Stark shift of cyanamide at 150 kV/cm

Treat cyanamide (SMILES N#CN) as a rigid rotor with principal axes a, b and c, ignoring nuclear spin and any torsion or inversion (whose tunnelling can average away a component of a real dipole). Its calculated dipole (B3LYP/def2-SVPD) is 4.54 D along the a axis and 0.95 D along the c axis. With no angular momentum about the field, a state is a function of the field's direction n = (x, y, z) in the frame (a, b, c). In GHz, with its rounded rotational constants, a coupling of 0.5034 per D·kV/cm and L = −i n×∇ on the unit sphere,

H = 308.7 L_x² + 10.13 L_y² + 9.876 L_z² − 343x − 72z.

Bound its lowest eigenvalue E, and how well 150 kV/cm orients the dipole. All claims are about this model, not about experiment.

Bounds, including derived ones and any figure marked "at least", are rounded outwards (lower ones down, upper ones up), and the field term's minimum is rounded down. Gaps and percentages come from the printed bounds.

The field term alone gives E ≥ −350.476. To use the kinetic energy, take Barta's bound E ≥ min Hψ/ψ with ψ = exp(k·n). The linear part of this local energy is (20.006k_x − 343)x + (318.83k_z − 72)z, when k_y = 0, and the rest is −308.7(n×k)_x² − 10.13(n×k)_y² − 9.876(n×k)_z². Cancelling the linear part, with k ≈ (17.1, 0, 0.226), proves E ≥ −2979, worse than before. The better choice k = (3.8, 0, 0.184) has

Hψ/ψ ≈ −266.977x − 13.335z − 0.343x² + 14.166xz − 153.061y² − 146.277z².

Add 153.07(x² + y² + z² − 1), which is zero, and complete the squares:

152.7(x + 0.04638z − 0.874)² + 0.009213y² + 6.464(z − 0.07378)² − 269.779.

Done in exact fractions, this gives E ≥ −269.78.

From above, k = (4.1, 0, 0.19) has |⟨n⟩| = coth 2|k| − 1/(2|k|) = 0.87817967, with |k| = 4.1044001, and energy (0.87817967/4.1044001)(10.003·4.1² + 159.415·0.19² − 343·4.1 − 72·0.19). Hence E ≤ −266.610.

For a convergent ladder, keep the spherical harmonics up to J, and within the rest replace the field term by its minimum, about −350.476. That lowers H and leaves only shell J + 1 coupled; higher shells lie above 9.876(J + 2)(J + 3) − 350.476. At J = 0 the coupled levels solve E = −343²/[3(−330.5 − E)] − 72²/[3(−31.6 − E)], the rest of shell 1 lies at −31.9, and the bound is the least of all these.

J | lower | Ritz (upper) | gap/|E| | time
0 | −424 | 0 | 159% | 6 ms
1 | −392 | −190 | 76% | 6 ms
2 | −342 | −245 | 36% | 6 ms
3 | −288 | −262 | 9.7% | 7 ms
4 | −268.1 | −266.0 | 0.79% | 7 ms
5 | −266.77 | −266.64 | 0.049% | 8 ms
6 | −266.7024 | −266.6965 | 0.0022% | 10 ms
7 | −266.70002 | −266.69981 | 7.9×10⁻⁵% | 10 ms
8 | −266.69995 | −266.69994 | 3.7×10⁻⁶% | 20 ms

So the exponentials miss E by 1.2% from below and 0.034% from above, and the ladder passes them at J = 4 and J = 5. Second-order perturbation theory, −(343²/20.006 + 72²/318.83)/3 = −1966, is too low by at least 1600. Harmonic libration about the field, with quanta 84.27 and 125.5, gives half their sum less 350.476, or −245.6, too high by at least 21. Taken alone, the dipole along a gives [−265.25, −265.24] and the dipole along c gives [−5.4343, −5.4342]; their sum is too low by at least 3.9.

E is concave in the field, and its slope against the relative field is −√(343² + 72²)⟨cos⟩, for the angle between dipole and field. At 148.5 and 151.5 kV/cm it is at least −263.6645 and −269.7376, against at most −266.6999 midway. So (−263.6645 + 266.6999)/0.01 ≤ √(343² + 72²)⟨cos⟩ ≤ (−266.6999 + 269.7376)/0.01, and for cyanamide ⟨cos⟩ lies in [0.86608, 0.86674]. The last Ritz state has ⟨n⟩ = (0.877, 0, 0.041), uncertified, for a dipole along (0.979, 0, 0.205). The next eigenvalue of this H, 20.006 above E without a field, lies in [−114.7029, −114.7020] by the last row's matrices, which is 151.997 to 151.998 above it.

Gaps and ratios use the printed bounds unless stated. Intermediate decimals and uncertified values are each rounded from full precision. The comparisons with E use the table's best bounds, which are tighter than the worked exponentials'.